Relaxation rate of a facilitated spin chain

In equilibrium the sites of an infinite chain independently hold 0 or 1, with probabilities 9/25 and 16/25. Site i is redrawn at rate 1 if all of {i + 1, i + 2} are 1, and is frozen otherwise. Bound the generator's gap Δ.

All bounds are rounded outwards (lower ones down, upper ones up). The percentage width comes from the printed bounds, as does the percentage after “at least”, which is rounded down.

Minus the generator is H = Σhᵢ, where hᵢ = g(1 − average over site i), and the rate g depends on the context, which is written with a dot for that site. A site with 11 on its right is always mobile, so that string can spread to free any site, and only constants are invariant.

On 2 free sites (in parentheses) between fixed ones, the nonzero blocks of H are
(00,01,10,11)11: [[16,−16,0,0], [−9,25,0,−16], [0,0,16,−16], [0,−9,−9,18]]/25, eigenvalues 0, 2/5, 1, 8/5
(01,11)10: [[16,−16], [−9,9]]/25, eigenvalues 0, 1

On 3 free sites, the nonzero blocks of H are
(000,001,010,011,100,101,110,111)11: [[16,−16,0,0,0,0,0,0], [−9,25,0,−16,0,0,0,0], [0,0,16,−16,0,0,0,0], [0,−9,−9,34,0,0,0,−16], [0,0,0,0,16,−16,0,0], [0,0,0,0,−9,25,0,−16], [0,0,0,0,0,0,16,−16], [0,0,0,−9,0,−9,−9,27]]/25, characteristic polynomial x(5x − 2)(x − 1)(5x − 8)(125x² − 175x + 32)(125x² − 325x + 128), eigenvalues 0, (35 − 3√65)/50, 2/5, (65 − 3√185)/50, 1, …
(001,011,101,111)10: [[16,−16,0,0], [−9,25,0,−16], [0,0,16,−16], [0,−9,−9,18]]/25, eigenvalues 0, 2/5, 1, 8/5
(011,111)00 (and 1 more with this spectrum): [[16,−16], [−9,9]]/25, eigenvalues 0, 1

Upper bounds. A test function Σₓe^(ikx)uₓ gives Δ ≤ f/S, its Dirichlet form over its variance, per site. Below, [w] is 1 where the string w occurs and 0 elsewhere. For u = [000000] at k = 0, f sums probability × rate × |change|² over one direction of each move that contributes: 00000(1→0)11 0.001585 × 9/25 × 1. S is the Fourier sum of the covariances at all distances, and both come from unrounded values. The best few distinct bounds from each length of string, with k the best multiple of π/2 or π/3 for each u:
u | mean | covariance at distance 0, 1, … | k | S | f | Δ ≤
[0] | 9/25 | 144/625 | 0 | 144/625 | 36864/390625 | 256/625
[00] | 81/625 | 0.113, 0.0299 | 0 | 67392/390625 | 331776/9765625 | 64/325
[10] | 144/625 | 0.177, −0.0531 | π | 0.283 | 0.0604 | 0.214
[000] | 729/15625 | 0.0445, 0.0146, 0.00387 | 0 | 0.08146 | 0.01223 | 0.151
[010] | 0.0829 | 0.0761, −0.00688, 0.0122 | π | 0.114 | 0.0217 | 0.191
[0000] | 0.0168 | 0.0165, 0.00576, 0.00189, 0.000502 | 0 | 0.0328 | 0.00440 | 0.135
[00000] | 0.00605 | 0.00601, 0.00214, 0.000747, 0.000246, … | 0 | 0.01241 | 0.001585 | 0.128
[000000] | 0.00218 | 0.00217, 0.000779, 0.000277, 0.0000968, … | 0 | 0.00456 | 0.000571 | 0.126
Optimizing u on 2, 3, 7, 9 sites (2, 4, 64, 256 parameters, 0.3 s) gives Δ ≤ 0.1968, 0.140, 0.0626, 0.0514.

Lower bounds. Let εₘ be the least nonzero level of m consecutive terms with the worst fixed boundary. Terms more than 2 apart commute, so their products are ≥ 0, and ‖h‖ ≤ 1. Squaring the block and adding its translates, as Knabe did, then gives Δ ≥ (mεₘ − 2²)/(m − 2), which no length below makes positive. More flexibly, a semidefinite program makes Σᵢⱼhᵢhⱼ/(m − |i − j|) − γΣhᵢ/m + Y⊗1 − 1⊗Y ≥ 0 on the block, where Y acts on the excited states of m − 1 terms, within each class of strings that they connect. Over all translates Y cancels and only distant products are missing, so H² ≥ γH and Δ ≥ γ.
m | largest matrix | εₘ ≥ | that boundary | unknowns in Y | γ | seconds
3 | 8 | 0.2162 | …11 | 7 | fails (≈ −0.43) | 0.01
4 | 16 | 0.1383 | …11 | 36 | fails (≈ −0.15) | 0.03
5 | 32 | 0.1040 | …11 | 163 | fails (≈ −0.039) | 0.06
6 | 64 | 0.0840 | …11 | 695 | fails (≈ −0.014) | 0.3
7 | 128 | 0.0710 | …11 | 2874 | 0.00140 | 7
8 | 256 | 0.0621 | …11 | – | not run | 0.05
9 | 512 | 0.0558 | …11 | – | not run | 0.2

What mattered at m = 7. Each version of that inequality is limited by a worst block state (uncertified), whose products at distance 0, 1, … add up to about the best γ, in units of its energy. With Y = 0 it has 14, 8, 25, 15, 22, 9, 7% of its energy on successive terms, whereas Y forces equal shares.
version | products by distance | γ
Y = 0 | 1.000, −0.414, −0.863, 0.084, 0.034, 0.004, 0.001 | none
no products beyond distance 2 | 1.000, −0.429, −0.784 | none
full | 1.0000, −0.4225, −0.6898, 0.0764, 0.0295, 0.0057, 0.0021 | 0.00140

So 0.00140 ≤ Δ ≤ 0.0514, a width of 97% of the upper bound. The level ε₉ exceeds Δ by at least 8.5%.